Three electrons on a sphere around a monopole

Three electrons move on a continuous sphere of radius R = 8 bohr, pierced evenly by five flux quanta (all Landau levels, no Zeeman term). In units of R and ħ²/mR², and with kinetic momenta π, H = Σ½πᵢ² + ΣV over three pairs, with V = 8/r along the chord r. E is the lowest level with S = 3/2, L = 5/2.

Bounds are rounded outwards (lower ones down, upper ones up). Gaps come from the printed numbers.

Shells l = 5/2, 7/2, 9/2, 11/2, … have energies 1.25, 4.75, 9.25, 14.75, … This symmetry first occurs in the configuration (5/2)³, and has 1, 2, 3, 2, 1, 5, 1, … multiplets at kinetic energies 3.75, 7.25, 10.75, 11.75, 14.25, 15.25, 17.25, … So r ≤ 2 gives E ≥ 3.75 + 3 × 4 = 15.75.

In Legendre polynomials 1/r = ΣPₖ and r = 4/3 − (4/5)P₁ − (4/21)P₂ − (4/45)P₃ − (4/77)P₄ − … By exchange symmetry and angular momentum J, that state and the first of some other symmetries have these numbers of pairs.
pair | J | ⟨1/r⟩ = ⟨P₀⟩ + ⟨P₁⟩ + … | ⟨r⟩ | S = 3/2, L = 5/2 | S = 3/2, L = 3/2 | S = 1/2, L = 3/2 | S = 3/2, L = 9/2
(5/2)², antisymmetric | 0 | 1 − 5/7 + 5/14 − 5/42 + 1/42 + … = 6/11 | 24/13 | 2/3 | 0 | 0 | 0
(5/2)², antisymmetric | 2 | 1 − 23/49 + 1/28 + 29/588 − 1/84 + … = 325/539 | 1700/1001 | 5/6 | 15/7 | 3/7 | 9/14
(5/2)², antisymmetric | 4 | 1 + 5/49 − 5/28 − 95/1764 − 1/252 + … = 4199/4851 | 1292/1001 | 3/2 | 6/7 | 15/14 | 33/14
(5/2)², symmetric | 1 | 1 − 31/49 + 23/98 − 11/294 − 1/294 + … = 130/231 | 1800/1001 | 0 | 0 | 6/5 | 0
(5/2)², symmetric | 3 | 1 − 11/49 − 29/196 + 79/1764 + 19/1764 + … = 1105/1617 | 1.536559 | 0 | 0 | 3/10 | 0
For S = 3/2, L = 5/2, first order is 3.75 + 8 × (0.363636 + 0.502474 + 1.298392), so E ≤ 21.067. Bazley's V ≥ Π(ΠV⁻¹Π)⁻¹Π, with Π projecting on this configuration, puts 1/⟨r⟩ for ⟨1/r⟩, giving 3.75 + 8 × (0.361111 + 0.490686 + 1.162152) ≈ 19.862, but the untouched levels start at 7.25, so only that much is proved.

Projecting V + c on all products under a kinetic cut leaves the others above cut − 3c. For example 1/(V + 10.2) ≈ 0.0593 − 0.0170P₁ − 0.00968P₂ − 0.00621P₃ − … Against Rayleigh–Ritz there, relative to the Coulomb shift 16.3:
cut | multiplets | c | lower | upper | gap | time
10.75 | 3 | 0 | 10.750 | 20.405 | 59% | 20 ms
15.25 | 9 | 0 | 15.250 | 20.061 | 30% | 40 ms
23.75 | 28 | 1.2 | 20.0198 | 20.0255 | 0.035% | 0.10 s
34.25 | 58 | 4.7 | 20.0216 | 20.0238 | 0.013% | 0.27 s
50.75 | 121 | 10.2 | 20.02226 | 20.02325 | 0.0061% | 1.7 s
At the last cut c = 0 would give 20.02181. Altogether 20.02226 ≤ E ≤ 20.02325. In the trial state's main configurations, the projected (and trial) state has weight 0.857 (0.857) in (5/2)³, 0.108 (0.109) in (5/2)²(7/2), 0.028 (0.028) in (5/2)(7/2)², 0.004 (0.004) in (5/2)²(9/2) and 0.002 (0.002) in (5/2)(7/2)(9/2), and its pairs average P₁ ≈ −0.338 (−0.338), P₂ ≈ −0.036 (−0.036) and P₃ ≈ 0.015 (0.015).

The same method encloses those other symmetries' lowest levels.
symmetry | first in | first order | lowest level | against E
S = 3/2, L = 3/2 | (5/2)³ | 3.75 + 8 × (1.292075 + 0.741938) ≈ 20.022 | [19.35700, 19.35776] | 0.66450 to 0.66625 below
S = 1/2, L = 3/2 | (5/2)³ | 3.75 + 8 × (0.258415 + 0.927423 + 0.675325 + 0.205009) ≈ 20.279 | [19.5193, 19.5218] | 0.50046 to 0.50395 below
S = 3/2, L = 9/2 | (5/2)³ | 3.75 + 8 × (0.387623 + 2.040330) ≈ 23.174 | [21.1423, 21.1441] | 1.11905 to 1.12184 above